Casimir bounds for a Heisenberg magnet in a field on two triangles that share a side

Site i has spin sᵢ and spin vector Sᵢ (ħ = 1). Enclose the lowest eigenvalue E₀ of
  H = S₁·S₂ + S₁·S₃ + S₂·S₃ + S₂·S₄ + S₃·S₄ − 4Σᵢ Sᵢᶻ, with spin 2 on sites 1 and 4; 3/2 on sites 2 and 3

Bounds are rounded outwards (lower ones down, upper ones up). Percentages come from the rounded numbers as printed.

Giving each term its own lowest eigenvalue, E₀ ≥ −199/4. Larger blocks can do better, and the addition of angular momenta solves some of them.

If the spins of two groups of sites add up to p ≥ q, the scalar product of their spin vectors is at least −q(p + 1). Two groups of sites whose spins add up to p and q have, at total spin S, a scalar product of at least [S(S+1) − p(p+1) − q(q+1)]/2. When a block's field μ equals one of its allowed values of S, S(S+1)/2 − μS is least there. Allowing single bonds to take shares of the field, write H as the sum of the left sides in
  S₁·S₂ − (3/2)(S₁ + S₂)ᶻ ≥ (15/4 − 6 − 15/4)/2 − 9/4 = −21/4
  S₁·S₃ − (5/2)(S₁ + S₃)ᶻ ≥ (35/4 − 6 − 15/4)/2 − 25/4 = −27/4
  S₂·S₃ ≥ −(3/2)·(5/2) = −15/4
  S₂·S₄ − (5/2)(S₂ + S₄)ᶻ ≥ (35/4 − 15/4 − 6)/2 − 25/4 = −27/4
  S₃·S₄ − (3/2)(S₃ + S₄)ᶻ ≥ (15/4 − 15/4 − 6)/2 − 9/4 = −21/4
The shared terms add up: −1·(3/2) − 1·(5/2) = −4 for S₁ᶻ, S₂ᶻ; −1·(5/2) − 1·(3/2) = −4 for S₃ᶻ, S₄ᶻ. So E₀ ≥ −111/4 = −27.75.

Allowing stars (a site with some of its neighbours), write H as the sum of the left sides in
  (19/37)[S₁·S₂ − (3/2)(S₁ + S₂)ᶻ] ≥ (19/37)[(15/4 − 6 − 15/4)/2 − 9/4] = −399/148
  (33/37)[S₁·S₃ − (3/2)(S₁ + S₃)ᶻ] ≥ (33/37)[(15/4 − 6 − 15/4)/2 − 9/4] = −693/148
  (35/37)[S₂·S₃ − (S₂ + S₃)ᶻ] ≥ (35/37)[(2 − 2·(15/4))/2 − 1] = −525/148
  (19/37)[S₂·S₄ − (3/2)(S₂ + S₄)ᶻ] ≥ (19/37)[(15/4 − 15/4 − 6)/2 − 9/4] = −399/148
  (33/37)[S₃·S₄ − (3/2)(S₃ + S₄)ᶻ] ≥ (33/37)[(15/4 − 15/4 − 6)/2 − 9/4] = −693/148
  (16/37)[S₂·(S₁ + S₄) − (7/2)(S₁ + S₂ + S₄)ᶻ] ≥ (16/37)[(63/4 − 15/4 − 20)/2 − 49/4] = −260/37
  (2/37)S₂·(S₁ + S₃ + S₄) ≥ −(2/37)·(3/2)·(13/2) = −39/74
  (4/37)[S₃·(S₁ + S₄) − (7/2)(S₁ + S₃ + S₄)ᶻ] ≥ (4/37)[(63/4 − 15/4 − 20)/2 − 49/4] = −65/37
Here 19/37 + 16/37 + 2/37 = 1 for S₁·S₂, S₂·S₄; −(19/37)·(3/2) − (33/37)·(3/2) − (16/37)·(7/2) − (4/37)·(7/2) = −4 for S₁ᶻ, S₄ᶻ; −(19/37)·(3/2) − 35/37 − (19/37)·(3/2) − (16/37)·(7/2) = −4 for S₂ᶻ; 33/37 + 4/37 = 1 for S₁·S₃, S₃·S₄; −(33/37)·(3/2) − 35/37 − (33/37)·(3/2) − (4/37)·(7/2) = −4 for S₃ᶻ; 35/37 + 2/37 = 1 for S₂·S₃. So E₀ ≥ −4087/148 ≥ −27.6149.

Over all pairs of a group with total spin S, Σ Sᵢ·Sⱼ = [S(S+1) − Σ sᵢ(sᵢ+1)]/2. Allowing fully connected groups, write H as the sum of the left sides in
  (5/21)[S₁·S₂ − (5/2)(S₁ + S₂)ᶻ] ≥ (5/21)[(35/4 − 6 − 15/4)/2 − 25/4] = −45/28
  (1/7)[S₁·S₃ − (5/2)(S₁ + S₃)ᶻ] ≥ (1/7)[(35/4 − 6 − 15/4)/2 − 25/4] = −27/28
  (1/7)[S₂·S₄ − (3/2)(S₂ + S₄)ᶻ] ≥ (1/7)[(15/4 − 15/4 − 6)/2 − 9/4] = −3/4
  (1/7)[S₂·S₄ − (5/2)(S₂ + S₄)ᶻ] ≥ (1/7)[(35/4 − 15/4 − 6)/2 − 25/4] = −27/28
  (4/21)[S₃·S₄ − (5/2)(S₃ + S₄)ᶻ] ≥ (4/21)[(35/4 − 15/4 − 6)/2 − 25/4] = −9/7
  (5/21)[S₂·(S₁ + S₄) − (7/2)(S₁ + S₂ + S₄)ᶻ] ≥ (5/21)[(63/4 − 15/4 − 20)/2 − 49/4] = −325/84
  (1/3)[S₃·(S₁ + S₄) − (7/2)(S₁ + S₃ + S₄)ᶻ] ≥ (1/3)[(63/4 − 15/4 − 20)/2 − 49/4] = −65/12
  (11/21)[S₁·S₂ + S₁·S₃ + S₂·S₃ − 2(S₁ + S₂ + S₃)ᶻ] ≥ (11/21)[(6 − 6 − 2·(15/4))/2 − 4] = −341/84
  (10/21)[S₂·S₃ + S₂·S₄ + S₃·S₄ − 2(S₂ + S₃ + S₄)ᶻ] ≥ (10/21)[(6 − 2·(15/4) − 6)/2 − 4] = −155/42
Here 5/21 + 5/21 + 11/21 = 1 for S₁·S₂; −(5/21)·(5/2) − (1/7)·(5/2) − (5/21)·(7/2) − (1/3)·(7/2) − (11/21)·2 = −4 for S₁ᶻ; −(5/21)·(5/2) − (1/7)·(3/2) − (1/7)·(5/2) − (5/21)·(7/2) − (11/21)·2 − (10/21)·2 = −4 for S₂ᶻ; 1/7 + 1/3 + 11/21 = 1 for S₁·S₃; −(1/7)·(5/2) − (4/21)·(5/2) − (1/3)·(7/2) − (11/21)·2 − (10/21)·2 = −4 for S₃ᶻ; 1/7 + 1/7 + 5/21 + 10/21 = 1 for S₂·S₄; −(1/7)·(3/2) − (1/7)·(5/2) − (4/21)·(5/2) − (5/21)·(7/2) − (1/3)·(7/2) − (10/21)·2 = −4 for S₄ᶻ; 4/21 + 1/3 + 10/21 = 1 for S₃·S₄; 11/21 + 10/21 = 1 for S₂·S₃. So E₀ ≥ −633/28 ≥ −22.6072.

Allowing bipartite blocks (two groups with every bond between them), write H as the sum of the left sides in
  (1/8)[S₂·(S₁ + S₄) − (7/2)(S₁ + S₂ + S₄)ᶻ] ≥ (1/8)[(63/4 − 15/4 − 20)/2 − 49/4] = −65/32
  (1/8)[S₂·(S₁ + S₄) − (9/2)(S₁ + S₂ + S₄)ᶻ] ≥ (1/8)[(99/4 − 15/4 − 20)/2 − 81/4] = −79/32
  (1/8)[S₃·(S₁ + S₄) − (7/2)(S₁ + S₃ + S₄)ᶻ] ≥ −65/32
  (1/8)[S₃·(S₁ + S₄) − (9/2)(S₁ + S₃ + S₄)ᶻ] ≥ −79/32
  (1/2)[S₁·S₂ + S₁·S₃ + S₂·S₃ − 2(S₁ + S₂ + S₃)ᶻ] ≥ (1/2)[(6 − 6 − 2·(15/4))/2 − 4] = −31/8
  (1/2)[S₂·S₃ + S₂·S₄ + S₃·S₄ − 2(S₂ + S₃ + S₄)ᶻ] ≥ (1/2)[(6 − 2·(15/4) − 6)/2 − 4] = −31/8
  (1/4)[(S₁ + S₄)·(S₂ + S₃) − 4(S₁ + S₂ + S₃ + S₄)ᶻ] ≥ (1/4)[(20 − 20 − 12)/2 − 16] = −11/2
Here 1/8 + 1/8 + 1/2 + 1/4 = 1 for S₁·S₂, S₂·S₄, S₁·S₃, S₃·S₄; −(1/8)·(7/2) − (1/8)·(9/2) − (1/2)·2 − (1/2)·2 − (1/4)·4 = −4 for S₂ᶻ, S₃ᶻ; −(1/8)·(7/2) − (1/8)·(9/2) − (1/8)·(7/2) − (1/8)·(9/2) − (1/2)·2 − (1/4)·4 = −4 for S₁ᶻ, S₄ᶻ; 1/2 + 1/2 = 1 for S₂·S₃. So E₀ ≥ −89/4 = −22.25.

For an upper bound, take the state with
  the singlet S₂·S₃ = −15/4
  S₁ᶻ = S₄ᶻ = 2
A bond between separate factors of the state gives ⟨Sᵢᶻ⟩⟨Sⱼᶻ⟩. This gives ⟨H⟩ = −15/4 − 4·4 = −79/4 = −19.75.

Hence −22.25 ≤ E₀ ≤ −19.75, a gap of 13% of the trial energy's depth below the spectrum's mean (at 0). Numerically (uncertified) E₀ ≈ −19.7500, so the lower bound has all of the slack.